How many s, p, d, f and g electrons does Bk¹⁵⁺ have?

The berkelium ion Bk¹⁵⁺ has 82 electrons and a fixed nucleus, with H = Σᵢ(−½∇ᵢ² − 97/rᵢ) + W (continuum, nonrelativistic, atomic units), where W sums 1/rᵢⱼ over 3321 pairs. Let n count the electrons with orbital angular momentum l. Bound ⟨n⟩ in an exact ground state, of energy E.

Bounds are rounded outwards (lower ones down, upper ones up). The gap and percentages come from the printed numbers.

The Hartree–Fock determinant [Xe] 4f¹⁴ 5d¹⁰ 5f⁴ ⁵I gives E ≤ −29037. So for any number t, a lower bound L on H + tn gives, in the ground state, t⟨n⟩ ≥ L − E ≥ L + 29037. Smearing the 82 electrons to Gaussians of width s lowers their repulsion, and their difference from a screening charge (charges q shaped like exp(−r²/a²)) has a positive Coulomb energy. Dropping that square gives Onsager's inequality W ≥ Σᵢu(rᵢ) − D, with u(r) = maxₛ[Σq erf(r/√(a² + s²))/r − 1/(√(2π)s)] and D = ΣΣqq′/√(π(a² + a′²)). That leaves independent electrons, whose lowest levels we add up. At t = 0, (q, a) = (3.2, 0.02), (13.8, 0.073), (33.7, 0.22), (30.9, 0.58) gives D ≤ 10343.83 (the unrounded sum of self-energies near 204, 1041, 2059, 657 and cross terms near 658, 551, 192, 2264, 823, 1894). At a few radii, with one term for each Gaussian and the smeared electron's self-energy last, adding the terms as rounded:

r | best s | u(r) | screened charge 97 − ru
0.01 | 0.011 | 149 + 210 + 173 + 60 − 36 = 556 | 91.4
0.03 | 0.016 | 96 + 198 + 171 + 60 − 25 = 500 | 82.0
0.1 | 0.035 | 32.0 + 126.9 + 159.9 + 59.4 − 11.4 = 366.8 | 60.3
0.3 | 0.082 | 10.7 + 46.0 + 104.4 + 54.7 − 4.9 = 210.9 | 33.7
1 | 0.31 | 3.20 + 13.80 + 33.69 + 29.93 − 1.29 = 79.33 | 17.7

Lower bounds on the filled levels of −½∇² − 97/r + u are 1s² −4165.15, 2s² −744.81, 2p⁶ −724.43, 3s² −201.07, 3p⁶ −190.49, 3d¹⁰ −170.09, 4s² −60.78, 4p⁶ −55.68, 4d¹⁰ −45.99, 4f¹⁴ −32.48, 5s² −21.53, 5p⁶ −19.40, 5d¹⁰ −15.54, 5f⁴ −10.75, so E ≥ −19140.60 − 10343.83 ≥ −29485. That gap, 448 or 1.5% of the upper bound's size, gets divided by t, so t can't be small, while a large t distorts the atom.

The term tn shifts every level of one l by t, so t > 0 bounds the count from below and t < 0 from above. Each time the screening is refitted and the levels are refilled. An l that the determinant leaves empty is only lowered. The table has the best t of a round series, and, if that gives information, a smaller and a larger one.

l | t | L | count
s | 100 | −28761 | ≥ 2.7
s | 200 | −28173 | ≥ 4.3
s | 500 | −26973 | ≥ 4.1
s | −20 | −29783 | ≤ 37.3
s | −50 | −30609 | ≤ 31.5
s | −100 | −32554 | ≤ 35.2
p | 100 | −27947 | ≥ 10.9
p | 200 | −26768 | ≥ 11.3
p | 500 | −24962 | ≥ 8.1
p | −20 | −30120 | ≤ 54.2
p | −50 | −31346 | ≤ 46.2
p | −100 | −34048 | ≤ 50.2
d | 20 | −29036 | ≥ 0.05
d | 50 | −28516 | ≥ 10.4
d | 100 | −28016 | ≥ 10.2
d | −20 | −30196 | ≤ 58.0
d | −50 | −31546 | ≤ 50.2
d | −100 | −34421 | ≤ 53.9
f | 20 | −29201 | ≥ −8.2 (no information)
f | 50 | −29024 | ≥ 0.2
f | 100 | −29024 | ≥ 0.1
f | −20 | −30033 | ≤ 49.8
f | −50 | −31131 | ≤ 41.9
f | −100 | −33614 | ≤ 45.8
g | −20 | −29680 | ≤ 32.2
g | −50 | −30466 | ≤ 28.6
g | −100 | −32653 | ≤ 36.2

With the p levels raised by 200, (q, a) = (2.6, 0.018), (11.7, 0.065), (29.5, 0.2), (37.3, 0.61) gives D ≤ 9343.85 and, per electron, the lower bounds 1s² −4192.81, 2s² −768.86, 2p⁶ −549.32, 3s² −219.01, 3d¹⁰ −189.88, 4s² −71.65, 4d¹⁰ −57.36, 4f¹⁴ −44.56, 5s² −25.98, 5d¹⁰ −19.61, 5f¹⁴ −14.27, 6s² −11.85, 6d⁶ −9.27, so H + tn ≥ −17423.98 − 9343.85 ≥ −26768. Compared with t = 0, the filling has 10 more in 5f, 2 more in 6s and 6 more in 6d, with 6 fewer in 3p, 6 fewer in 4p and 6 fewer in 5p. Hence the p count is ≥ (−26768 + 29037)/200 ≥ 11.3.

With the d levels lowered by 50, (q, a) = (4.2, 0.023), (17.6, 0.087), (32.8, 0.27), (26.2, 1.1) gives D ≤ 8802.32 and, per electron, the lower bounds 1s² −4189.65, 2s² −771.01, 2p⁶ −750.17, 3d¹⁰ −246.42, 3s² −227.08, 3p⁶ −216.51, 4d¹⁰ −117.17, 4s² −81.51, 5d¹⁰ −77.80, 4p⁶ −76.50, 6d¹⁰ −63.05, 7d¹⁰ −57.21, 4f⁶ −54.77, so H + tn ≥ −22742.70 − 8802.32 ≥ −31546. Compared with t = 0, the filling has 10 more in 6d and 10 more in 7d, with 8 fewer in 4f, 2 fewer in 5s, 6 fewer in 5p and 4 fewer in 5f. Hence the d count is ≤ (−31546 + 29037)/(−50) ≤ 50.2.

With the g levels lowered by 50, (q, a) = (4.1, 0.023), (17, 0.085), (33.5, 0.29), (27, 1) gives D ≤ 8656.17 and, per electron, the lower bounds 1s² −4199.32, 2s² −778.84, 2p⁶ −758.30, 3s² −231.70, 3p⁶ −221.46, 3d¹⁰ −202.12, 4s² −81.72, 4p⁶ −76.81, 4d¹⁰ −67.75, 5g¹⁸ −64.72, 6g¹⁸ −56.83, so H + tn ≥ −21809.18 − 8656.17 ≥ −30466. Compared with t = 0, the filling has 18 more in 5g and 18 more in 6g, with 14 fewer in 4f, 2 fewer in 5s, 6 fewer in 5p, 10 fewer in 5d and 4 fewer in 5f. Hence the g count is ≤ (−30466 + 29037)/(−50) ≤ 28.6.

Taking the best rows, and that each count lies between 0 and 82:

l | determinant | certified
s | 2 + 2 + 2 + 2 + 2 | 4.3 to 31.5
p | 6 + 6 + 6 + 6 | 11.3 to 46.2
d | 10 + 10 + 10 | 10.4 to 50.2
f | 14 + 4 | 0.2 to 41.9
g | 0 | 0.0 to 28.6

The lower bounds account for 26.2 of the 82 electrons, or 32%. The table shows a positive mean count for s, p, d and f, and leaves that open for g.